Seven quantum particles joined as a network of 14 bonds: bounds from springs

Seven distinguishable particles of mass 1 move in the one-dimensional continuum at zero total momentum. They are bonded along 12, 13, 14, 15, 16, 17, 26, 27, 34, 35, 46, 47, 56, 57, and H = Σpᵢ²/2mᵢ + Σ_bonds v(r), with ħ = 1. Bound the ground-state energy E for v = ln r and v = r³.

Bounds are rounded outwards (lower ones down, upper ones up), and the constants in their formulas in the safe direction. Percentages come from the printed numbers.

If the kinetic energy is at least Σap², with each p conjugate to its bond, then E is at least the sum of the lowest levels e(a) of ap² + v. The naive split divides each particle's 1/2m equally among its bonds. Any springs kr²/2 on the bonds give a split that wastes nothing: if their ground state has ⟨r²⟩ = (1/2)D on a bond, then a = kD²/2 and p = Σₗ⟨rₗ·r⟩pₗ/⟨r²⟩ (optimized Hall–Post). In the tables D, a and e are rounded down in turn, and sums count each bond of a row. For k = 1 the normal modes' z = ω² solve (z − 4)³(z − 7)(z² − 9z + 16) = 0, and are 2.44, 4, 4, 4, 6.56, 7, so Σω = ΣD ≈ 12.77.
bonds | naive a | D | a
12, 13 | 1/12 + 1/6 = 1/4 | 0.910794 | 0.414772
14, 15, 16, 17 | 1/12 + 1/8 = 5/24 | 0.838734 | 0.351737
26, 27, 34, 35 | 1/6 + 1/8 = 7/24 | 0.973644 | 0.473991
46, 47, 56, 57 | 1/8 + 1/8 = 1/4 | 0.924437 | 0.427291

For v = ln r, scaling gives e(a) ≥ −0.529838 + (ln a)/2. The best springs obey k ∝ 1/D, solved by iteration (0.06 s) and rounded.
bond | naive e | e at k = 1 | tuned k | D | a | e
12 (×2) | −1.2230 | −0.9699 | 0.9 | 0.96262 | 0.41698 | −0.9672
14 (×4) | −1.3142 | −1.0523 | 1 | 0.86461 | 0.37377 | −1.0219
26 (×4) | −1.1460 | −0.9032 | 0.83 | 1.04581 | 0.45389 | −0.9248
46 (×4) | −1.2230 | −0.9550 | 0.89 | 0.97208 | 0.42049 | −0.9631
Summing over bonds gives E ≥ −17.1788 (naive), −13.5818 (k = 1) and −13.5736 (tuned k). Parabolas α + 5.33 kr²/2 that touch v lie above it, so envelope theory gives Σα + (1/2)Σω ≤ −18.0023 + 6.0620 × √5.33, and E ≤ −4.0070. A Gaussian with variances sD has ⟨H⟩ ≤ 1.5155/s + 7 ln s − 9.1885, so E ≤ −12.8996 at s = 0.216. Write it as exp(−ρ²/4s). Any function of this hyperradius ρ sees at most −1.0104∇² + 14 ln ρ − 20.500 in 6 dimensions, the operator that reproduces those terms, so E ≤ −13.0797.
Thus −13.5736 ≤ E ≤ −13.0797. Relative to ⟨T⟩ = 7, the three splits fall short by 59%, 7.2% and 7.1%, and the envelope misses by 130%. Tuning the springs closes 2% of the gap left at k = 1.

For v = r³, scaling gives e(a) ≥ 1.02294 a^(3/5). The best springs obey k ∝ √D, solved by iteration (0.05 s) and rounded.
bond | naive e | e at k = 1 | tuned k | D | a | e
12 (×2) | 0.4452 | 0.603303 | 0.97 | 0.924180 | 0.414242 | 0.602840
14 (×4) | 0.3991 | 0.546488 | 0.93 | 0.858402 | 0.342637 | 0.537960
26 (×4) | 0.4884 | 0.653600 | 1 | 0.980972 | 0.481153 | 0.659508
46 (×4) | 0.4452 | 0.614164 | 0.98 | 0.937565 | 0.430723 | 0.617119
Summing over bonds gives E ≥ 6.2212 (naive), 8.463614 (k = 1) and 8.464028 (tuned k). Parabolas α + 1.81 kr²/2 that touch v lie below it, so envelope theory gives Σα + (1/2)Σω ≥ −1.4064 + 6.2926 × √1.81, and E ≥ 7.0594. A Gaussian with variances sD has ⟨H⟩ ≤ 1.5732/s + 19.909 s^(3/2), so E ≤ 8.5109 at s = 0.308. Functions of its hyperradius see at most −1.0488∇² + 1.2103 ρ³ in 6 dimensions, so E ≤ 8.4932.
Thus 8.464028 ≤ E ≤ 8.4932. Relative to the best upper bound, the three splits fall short by 27%, 0.35% and 0.34%, and the envelope misses by 17%. Tuning the springs closes 1% of the gap left at k = 1.